OH⁸⁺ at a bond length of 0.15: a lower bound from the local energy, built term by term

An electron moves around two fixed nuclei on the z axis: A, of charge 8, at z = −0.075, and B, of charge 1, at z = 0.075. Its distances are a from A and b from B. E is the ground-state energy. In atomic units, without the constant Coulomb energy between A and B,
  H = −∇²/2 + V, with V = −8/a − 1/b.
A large variational calculation gives E ≈ −37.4987 (computed), and the continuum starts at 0. The task is to prove a lower bound without a basis set.

Use the prolate spheroidal coordinates λ = 20(a + b)/3 and μ = 20(a − b)/3, and let p = λ² − μ², so that λ ≥ 1, −1 ≤ μ ≤ 1 and V = 280μ/(3p) − 120λ/p. The lowest state is unique and has no nodes, so it is a function of λ and μ. With Δ = ∇²,
  |∇λ|² = 1600(λ² − 1)/(9p), |∇μ|² = 1600(1 − μ²)/(9p), ∇λ·∇μ = 0, Δλ = 3200λ/(9p), Δμ = −3200μ/(9p).

The local energy of φ = exp(−S) is
  W = Hφ/φ = V + ΔS/2 − |∇S|²/2.
For any state ψ of this form, integration by parts gives ⟨ψ|H − W|ψ⟩ = ∫|∇ψ − ψ∇φ/φ|²/2 ≥ 0, so E ≥ inf W (Barta's inequality). Here S must be finite inside the region. It may have cusps, but no kink across a surface, which would add a delta function to W. W is concave in the coefficients of S, so optimizing them is a convex problem with one constraint for each configuration, and only a few constraints are active. Adding a multiple of f to S changes W at the rate Δf/2 − ∇S·∇f. It can raise the best bound by at most its coefficient times the sum of these rates, weighted by the active constraints' Lagrange multipliers. Limits are for ε → 0⁺. Where W diverges, the constraint is that its leading coefficient is not negative, and the rates are those of that coefficient. The rates use the printed coefficients. Multipliers and optimized values are only computed. The multipliers add up to 1, apart from those where W diverges, and negligible ones are left out. “Proved” means that W ≥ the bound, with its denominators cleared, was verified rigorously for all configurations by Bernstein subdivision. Proved bounds are rounded down, and the gaps and their percentages come from the bounds and E as printed.

Start with S = αλ + βμ, for which
  W = −800α²(λ² − 1)/(9p) − 800β²(1 − μ²)/(9p) + 40(40α − 27)λ/(9p) + 40(21 − 40β)μ/(9p).
With β = 0.525 and α = 0.675, E ≥ −40.5 is proved, which leaves a gap of 3.0 to the computed E.
At the optimum, the active constraints are:
  (1) λ = 6, μ = 1 (on the axis, 0.38 from B): W = −800α²/9 + 640α/21 − 320β/63 − 376/21, multiplier 1
  (2) λ = 1, μ = ε − 1 (at A): εW → 800α/9 + 800β/9 − 320/3, multiplier 0.53
  (3) λ = 1 + ε, μ = 1 (at B): εW → 800α/9 − 800β/9 − 40/3, multiplier 0.47
Constraint (1) lies on μ = 1, where
  W = −800α²/9 + 40(21 − 40β)/(9(λ² − 1)) + 40(40α − 27)λ/(9(λ² − 1)).

Each new term comes from a scan of simple ones, with constants sized from the variational wave function. Every candidate in turn is added, with all the coefficients roughly optimized, and one is picked by how much of the gap it closes, with a penalty for a long Δf. The other candidates shown are sampled afterwards, favouring those that gain, but leaving out any that beat it or nearly tie. Pairs of the candidates shown are tried too, though some may be skipped. A pair is kept only if it looks clearly better than those tried that include the term picked and have no tiny coefficient. The search also tries dropping a term that it added earlier, or changing any constant in it. These tries are reported only when they are adopted.

Round 1. About 45 candidates are tried for a term γf, including these:
  f = ln(1 + λ), Δf = 1600/(9(λ² − μ²)).
  f = 1/(6 − μ), Δf = (3200(1 − μ²)/(6 − μ)³ − 3200μ/(6 − μ)²)/(9p).
  f = 1/(1.5 − μ), Δf = (3200(1 − μ²)/(1.5 − μ)³ − 3200μ/(1.5 − μ)²)/(9p).
  f = 1/(3 + μ), Δf = (3200μ/(3 + μ)² + 3200(1 − μ²)/(3 + μ)³)/(9p).
  f = ln(2 + λ + μ), Δf = (3200(λ − μ)/(2 + λ + μ) + 1600(μ² − λ²)/(2 + λ + μ)²)/(9p).
  f = μ⁴/λ², Δf = 3200(2μ²/λ² − μ⁴/λ⁴ − 3μ⁴/λ²)/(3p).
  f = ln(3 + λ), Δf = (3200λ/(3 + λ) − 1600(λ² − 1)/(3 + λ)²)/(9p).
With all the coefficients optimized again:
  f | rates at (1), (2), (3) | weighted sum | best γ | bound
  ln(1 + λ) | −15, 44, 44 | 29 | no gain (meaning under about 1% of what is left to gain)
  1/(6 − μ) | −0.20, 1.8, −3.6 | −0.94 | −4.8 | −37.8
  1/(1.5 − μ) | −20, 14, −360 | −180 | −0.095 | −38.7
  1/(3 + μ) | 0.32, −22, 5.6 | −8.7 | −0.51 | −38.6
  ln(2 + λ + μ) | −12, 89, 0 | 35 | no gain
  μ⁴/λ² | 0.68, −530, −530 | −530 | −0.034 | −39.7
  ln(3 + λ) | −11, 22, 22 | 11 | no gain
Keep 1/(6 − μ), so that S = αλ + βμ + γ/(6 − μ).
With γ = −4.8, β = 0.67 and α = 0.64, E ≥ −37.84 is proved, which leaves a gap of 0.34.
At the optimum, the active constraints are:
  (1) λ = 2.05, μ = −0.57 (0.11 from A): multiplier 0.85
  (2) λ = 2.06, μ = 0.86 (0.090 from B): multiplier 0.15

Round 2. About 45 candidates are tried for a term δf, including these:
  f = ln(λ), Δf = 1600(1/λ² + 1)/(9p).
  f = ln(10 + λ), Δf = (3200λ/(10 + λ) − 1600(λ² − 1)/(10 + λ)²)/(9p).
  f = ln(1 + λ).
  f = μ/λ, Δf = −3200(μ/λ³ + μ/λ)/(9p).
With all the coefficients optimized again:
  f | rates at (1), (2) | weighted sum | best δ | bound
  ln(λ) | −17, −20 | −17 | −0.015 | −37.58
  ln(10 + λ) | −0.50, −0.63 | −0.52 | −0.16 | −37.75
  ln(1 + λ) | −7.9, −9.1 | −8.1 | −0.039 | −37.51
  μ/λ | −5.4, −8.0 | −5.8 | −0.0061 | −37.80
Keep ln(1 + λ), so that S = αλ + βμ + γ/(6 − μ) + δ ln(1 + λ).
With δ = −0.03935, γ = −4.65, β = 0.66577 and α = 0.64964, E ≥ −37.514 is proved, which leaves a gap of 0.015.
At the optimum, the active constraints are:
  (1) λ = 1.79, μ = −0.57 (0.092 from A): multiplier 0.71
  (2) λ = 1/ε + 1, μ = 0 (far away, in the midplane): W → −800α²/9, multiplier 0.18
  (3) λ = 1.8, μ = 0.9 (0.068 from B): multiplier 0.11
Constraint (2) lies on λ = 1/ε + 1, where
  W → −800α²/9.

Round 3. About 40 candidates are tried for a term ηf, including these:
  f = ln(3 + μ), Δf = (1600(μ² − 1)/(3 + μ)² − 3200μ/(3 + μ))/(9p).
  f = ln(10 + λ²), Δf = (3200(3λ² − 1)/(10 + λ²) + 6400(λ² − λ⁴)/(10 + λ²)²)/(9p).
  f = λ², Δf = 3200(3λ² − 1)/(9p). It makes ε²W → −3200η²/9 at λ = 1/ε + 1, μ = 0, so η = 0.
  f = λμ, Δf = 0.
  f = μ⁶, Δf = 3200(5μ⁴ − 7μ⁶)/(3p).
With all the coefficients optimized again:
  f | rates at (1), (2), (3) | weighted sum | best η | bound
  ln(3 + μ) | 1.4, 0, −19 | −1.1 | −0.010 | −37.5024
  ln(10 + λ²) | 12, 0, 14 | 10 | 0.00025 | −37.5119
  λμ | 7.7, 0, −110 | −6.6 | no gain
  μ⁶ | 62, 0, −120 | 31 | 0.000037 | −37.5126
Keep ln(3 + μ), so that S = αλ + βμ + γ/(6 − μ) + δ ln(1 + λ) + η ln(3 + μ).
With η = −0.01, δ = −0.0395, γ = −4.791, β = 0.67305 and α = 0.64954, E ≥ −37.5025 is proved, which leaves a gap of 0.0038.

In all, S = 0.64954λ + 0.67305μ − 4.791/(6 − μ) − 0.0395 ln(1 + λ) − 0.01 ln(3 + μ)
gives E ≥ −37.5025. The gap is 0.13% of the first one, and 0.010% of the binding energy. Optimized, all the terms give −37.5024, and leaving out one that was added earlier would give:
  without 1/(6 − μ): −38.15
  without ln(1 + λ): −37.82